First stop band for sound in a laminate of three layers

Longitudinal waves cross an infinite laminate of period 1, obeying −(p u′)′ = λ w u with λ = (2πν)². Its layers have thicknesses d = 0.1, 0.8 and 0.1, moduli p = 50, 10 and 10, and densities w = 5, 12 and 3. Bound the frequencies ν₁ and ν₂ at the edges of the first gap.

Bounds are rounded outwards (lower ones down, upper ones up). Percentages come from the printed numbers, and those after “at least” are rounded down.

The edges are the two lowest antiperiodic eigenvalues λⱼ = 1/xⱼ, and by Hadamard's theorem the period's transfer matrix has (2 + tr T)/4 = Π(1 − λxⱼ). A layer with r = d/p, m = wd and φ² = λrm multiplies (u, pu′) by [[cos φ, r sin φ/φ], [−λm sin φ/φ, cos φ]]. The running product T is a power series with exact rational coefficients, shown here cut short and rounded:

through layer | r | m | T₁₁ | T₁₂ | T₂₁ | T₂₂
1 | 0.002 | 0.5 | 1 − 0.0005λ + 4.1667×10⁻⁸λ² | 0.002 − 3.3333×10⁻⁷λ | −0.5λ + 8.3333×10⁻⁵λ² | 1 − 0.0005λ + 4.1667×10⁻⁸λ²
2 | 0.08 | 9.6 | 1 − 0.4245λ + 0.029895λ² | 0.082 − 0.011048λ | −10.1λ + 1.4257λ² | 1 − 0.4037λ + 0.027229λ²
3 | 0.01 | 0.3 | 1 − 0.527λ + 0.044839λ² | 0.092 − 0.015213λ | −10.4λ + 1.5683λ² | 1 − 0.4298λ + 0.031162λ²

The full, unrounded product has
(2 + tr T)/4 ≈ 1 − 0.2392 λ + 0.01900018 λ² − 0.0006013566 λ³ + 1.015935×10⁻⁵ λ⁴ − 1.064490×10⁻⁷ λ⁵ + …

The xⱼ are the Green's operator's eigenvalues, all positive, and Newton's identities give its traces sₙ = Σ xⱼⁿ:
s₁ = Σr Σm/4 = 0.092×10.4/4 = 0.2392
s₂ ≈ 0.2392 s₁ − 0.01900018 × 2 ≈ 0.01921628
s₃ ≈ 0.2392 s₂ − 0.01900018 s₁ + 0.0006013566 × 3 ≈ 0.001855761
s₄ ≈ 0.2392 s₃ − 0.01900018 s₂ + 0.0006013566 s₁ − 1.015935×10⁻⁵ × 4 ≈ 0.0001819924
s₅ ≈ 0.2392 s₄ − 0.01900018 s₃ + 0.0006013566 s₂ − 1.015935×10⁻⁵ s₁ + 1.064490×10⁻⁷ × 5 ≈ 1.793075×10⁻⁵

Since x₁ ≤ s₁, ν₁ ≥ 0.325 (Lyapunov, Krein). The ratio sₙ/sₙ₋₁ bounds x₁ from below, being a weighted mean of the xⱼ. Likewise the roots of (s₃ − xs₂)(s₅ − xs₄) = (s₄ − xs₃)² are Ritz values, and bound x₁ and x₂ from below. From these s₂ to s₅, x² − 0.127940x + 0.00288474 ≈ 0, so x₁ ≥ 0.098717 and x₂ ≥ 0.0292. Each leaves less of s₅ for the other: x₁⁵ + x₂⁵ ≤ s₅, with x₂ ≤ x₁, gives x₁ ≤ 0.112362 and x₂ ≤ 0.0970. The exact traces confirm all four. Without rounding, in terms of ν = 1/(2π√x), and ending at other traces, against a true gap of about 0.03108 (uncertified, from the roots of 2 + tr T):

last trace | ν₁ | ν₂ | share of the gap proved
1 | ≥ 0.325 | ≥ 0.460 | none
2 | [0.427, 0.562] | ≥ 0.508 | none
3 | [0.454, 0.513] | ≥ 0.509 | none
4 | [0.466, 0.508] | [0.510, 1.866] | 6.44%
5 | [0.474, 0.507] | [0.511, 0.932] | 12.9%
6 | [0.483, 0.504] | [0.513, 0.589] | 29.0%
7 | [0.4936, 0.4980] | [0.522, 0.534] | 77.2%
8 | [0.49559, 0.49611] | [0.5261, 0.5277] | 96.5%
9 | [0.495812, 0.495868] | [0.52682, 0.52700] | 99.6%

Nine traces take 13 ms and forbid 0.495868 < ν < 0.52682, a band 6.1% as wide as its central frequency. By their upper bounds, the two edges supply at least 43% and 38% of s₁, and 58% and 40% of s₃. The travel time is Σ√(rm) ≈ 0.03162 + 0.8764 + 0.05477, so Bragg's condition gives ν ≈ 0.519, inside the gap.